Two electrons in a prolate quantum dot

Two electrons in a trap with frequencies 1.8, 1.8 and 1 have the relative Hamiltonian H = p² + ¼[3.24(x² + y²) + z²] + λ/r on ℝ³, in oscillator units, with λ = 2. E₁ ≤ E₂ ≤ … are its triplet levels that are odd in z, with angular momentum 2 about that axis.

Bounds, including ρ, are rounded outwards (lower ones down, upper ones up). Gaps come from the printed numbers.

At λ = 0, the levels (i + ½) + 1.8(j + 1), with i odd and j = 2, 4, …, begin with 6.9 at (1, 2), 8.9 at (3, 2), 10.5 at (1, 4), 10.9 at (5, 2) and 12.5 at (3, 4). The tangent 2/r ≥ 3/2.62 − r²/2.62³ takes 0.2224 off each squared trap frequency, leaving modes 0.8818 and 1.7371. So E₁ ≥ 7.679 from 1.1450 + 1.5 × 0.8818 + 3 × 1.7371 and E₂ ≥ 9.442 from 1.1450 + 3.5 × 0.8818 + 3 × 1.7371.

Trial functions are rᵏ Y(l, m = 2) exp(−0.325r²), with θ the angle from the z axis and |l| ≤ k ≤ D. H sends rᵏ to [l(l + 1) − k(k + 1)]rᵏ⁻² + λrᵏ⁻¹ + (1.3k + 1.95)rᵏ + (0.3875 − 0.56 cos²θ)rᵏ⁺², and between l = 3, 5 and 7, cos²θ has diagonal 1/3, 17/39, 103/221 and couplings √(4/99) and √(96/1859).

Levels rise with λ, and if Eₙ₊₁ ≥ ρ, a state with mean η < ρ and variance σ² proves Eₙ ≥ η − σ²/(ρ − η). So start from E₅ ≥ 12.5, and raise λ while the Ritz value of E₄ (D = 28) stays under that.
λ | Ritz values just below η | η − σ²/(ρ − η) | from here on
2 | 7.76, 9.62, 11.27 | 11.5406 − (7.7×10⁻¹¹)/(12.5 − 11.5406) | E₄ ≥ 11.54

At λ = 2, take ρ = 11.54. On the lowest three Ritz vectors, each negative eigenvalue μ of H − ρ against (H − ρ)² gives one of Lehmann's lower bounds ρ + 1/μ, from E₃ down. E₁'s gap is relative to its Coulomb shift 0.855.
D | functions | E₃ | E₂ | E₁ | σ² for E₁ | gap | time
6 | 6 | [9.52, 11.44] | [7.80, 10.06] | [6.08, 7.79] | 0.13 | 200% | 7 ms
8 | 12 | [10.96, 11.30] | [9.48, 9.70] | [7.7525, 7.7575] | 0.016 | 0.58% | 9 ms
12 | 30 | [11.2722, 11.2751] | [9.6126, 9.6165] | [7.755156, 7.755180] | 8.6×10⁻⁵ | 0.0028% | 20 ms
16 | 56 | [11.2749819, 11.2749902] | [9.615707, 9.615729] | [7.755172580, 7.755172637] | 2.1×10⁻⁷ | 6.7×10⁻⁶% | 30 ms
For E₁ alone, ρ = 9.442 would have served too. E₁'s trial state has weights 0.8927, 0.1004, 0.0066, 0.0003 in l = 3, 5, 7, 9, and under 0.0001 in each other l.